A particle in a polyiamond of 19 triangles

·· ·· ·· ·· ·· ▲A
▲B ▼C ▲D ▼E ▲F ▼G
▼H ▲I ▼J ▲K ▼L ▲M
▲N ▼O ▲P ▼Q ▲R ▼S

These equilateral triangles of side 1 are joined along their common edges. Bound the lowest eigenvalue λ₁ of the continuum −∇² with hard walls. How fast do the bounds converge?

Bounds are rounded outwards (lower ones down, upper ones up), and the tabulated levels μ are rounded down. Gaps and errors come from the printed numbers.

The area is 19√3/4, so Faber–Krahn gives λ₁ ≥ 2.208. Along the three lattice directions, chord lengths ℓ are at most (4, 3, 3) in F, K, L, P and Q; (3, 3, 3) in D, E, I, J and O; (3, 3, 2) in B, C, H, M, R and S. Each chord costs at least π²/ℓ², |∇ψ|² is 2/3 of the three squared derivatives' sum, and no triangle, listed or not, has a smaller Σ1/ℓ² than the first, so λ₁ ≥ (2π²/3)(1/16 + 1/9 + 1/9) ≥ 1.873.

Crouzeix–Raviart functions are linear on each triangle and match only at edge midpoints. Their lowest level μ obeys μu = 16u − 4s, where s sums u over the other edges of an edge's two triangles. By Collatz–Wielandt, the largest s/u for any positive u on the 22 inner edges bounds μ from below:

edge | u | s | s/u ≤
AG | 10 | 34 | 3.400
BC | 20 | 21 + 45 = 66 | 3.300
BH | 21 | 20 + 49 = 69 | 3.286
CD | 45 | 20 + 50 + 82 = 152 | 3.378
DE | 50 | 45 + 82 + 43 = 170 | 3.400
DJ | 82 | 45 + 50 + 85 + 98 = 278 | 3.391
EF | 43 | 50 + 34 + 62 = 146 | 3.396
FG | 34 | 10 + 43 + 62 = 115 | 3.383
FL | 62 | 43 + 34 + 85 + 49 = 211 | 3.404
HI | 49 | 21 + 85 + 61 = 167 | 3.409
IJ | 85 | 82 + 49 + 61 + 98 = 290 | 3.412
IO | 61 | 49 + 85 + 31 + 42 = 207 | 3.394
JK | 98 | 82 + 85 + 85 + 81 = 333 | 3.398
KL | 85 | 62 + 98 + 81 + 49 = 290 | 3.412
KQ | 81 | 98 + 85 + 49 + 44 = 276 | 3.408
LM | 49 | 62 + 85 + 20 = 167 | 3.409
MS | 20 | 49 + 19 = 68 | 3.400
NO | 31 | 61 + 42 = 103 | 3.323
OP | 42 | 61 + 31 + 49 = 141 | 3.358
PQ | 49 | 81 + 42 + 44 = 167 | 3.409
QR | 44 | 81 + 49 + 19 = 149 | 3.387
RS | 19 | 20 + 44 = 64 | 3.369

So μ ≥ 16 − 4×58/17 = 40/17, from IJ and KL. Liu's bound 1/λ₁ ≤ 1/μ + (0.1893h)² allows for what such functions miss on triangles of side h. With h = 1 it gives λ₁ ≥ 2.169. From above, take a continuous piecewise linear ψ with these values on the lattice with h = 1/2, where dots lie on the wall:

                         ·
                       ·   ·
     ·   ·   ·   ·   ·   1   ·
   ·   5   9  10   8   4   ·
 ·   5  12  17  16  11   ·
   ·   9  17  20  17   9   ·
     ·  11  16  17  12   5   ·
   ·   4   8  10   9   5   ·
 ·   ·   ·   ·   ·   ·   ·

With Σψ² = 3383 and Σψψ′ = 8508 over neighbouring pairs, λ₁ ≤ 32(10149 − 8508)/(10149 + 8508) ≤ 2.815. On finer meshes, the same two methods give:

h | edges | μ | lower | upper | gap/upper | time
1/2 | 101 | 2.5710 | 2.5131 | 2.8085 | 11% | 10 ms
1/4 | 430 | 2.62522 | 2.60987 | 2.69563 | 3.2% | 20 ms
1/8 | 1772 | 2.64273 | 2.63882 | 2.66410 | 0.95% | 50 ms
1/16 | 7192 | 2.6483676 | 2.647386 | 2.655012 | 0.29% | 0.5 s (also bounding λ₂ to λ₅)

Given λ₂ ≥ 6.06 from the last mesh, Lehmann–Goerisch with 1557 quartic functions narrows this to 2.651110 ≤ λ₁ ≤ 2.651128.

Against λ₁ ≈ 2.651119, halving h divides the lower bound's error by 3.35, 3.35 and 3.29 in turn, and the upper bound's by 3.54, 3.43 and 3.33. The widest corners are 240°, where ψ grows as r^(3/4), so the factor should tend to 2^(3/2) = 2.83 rather than 4.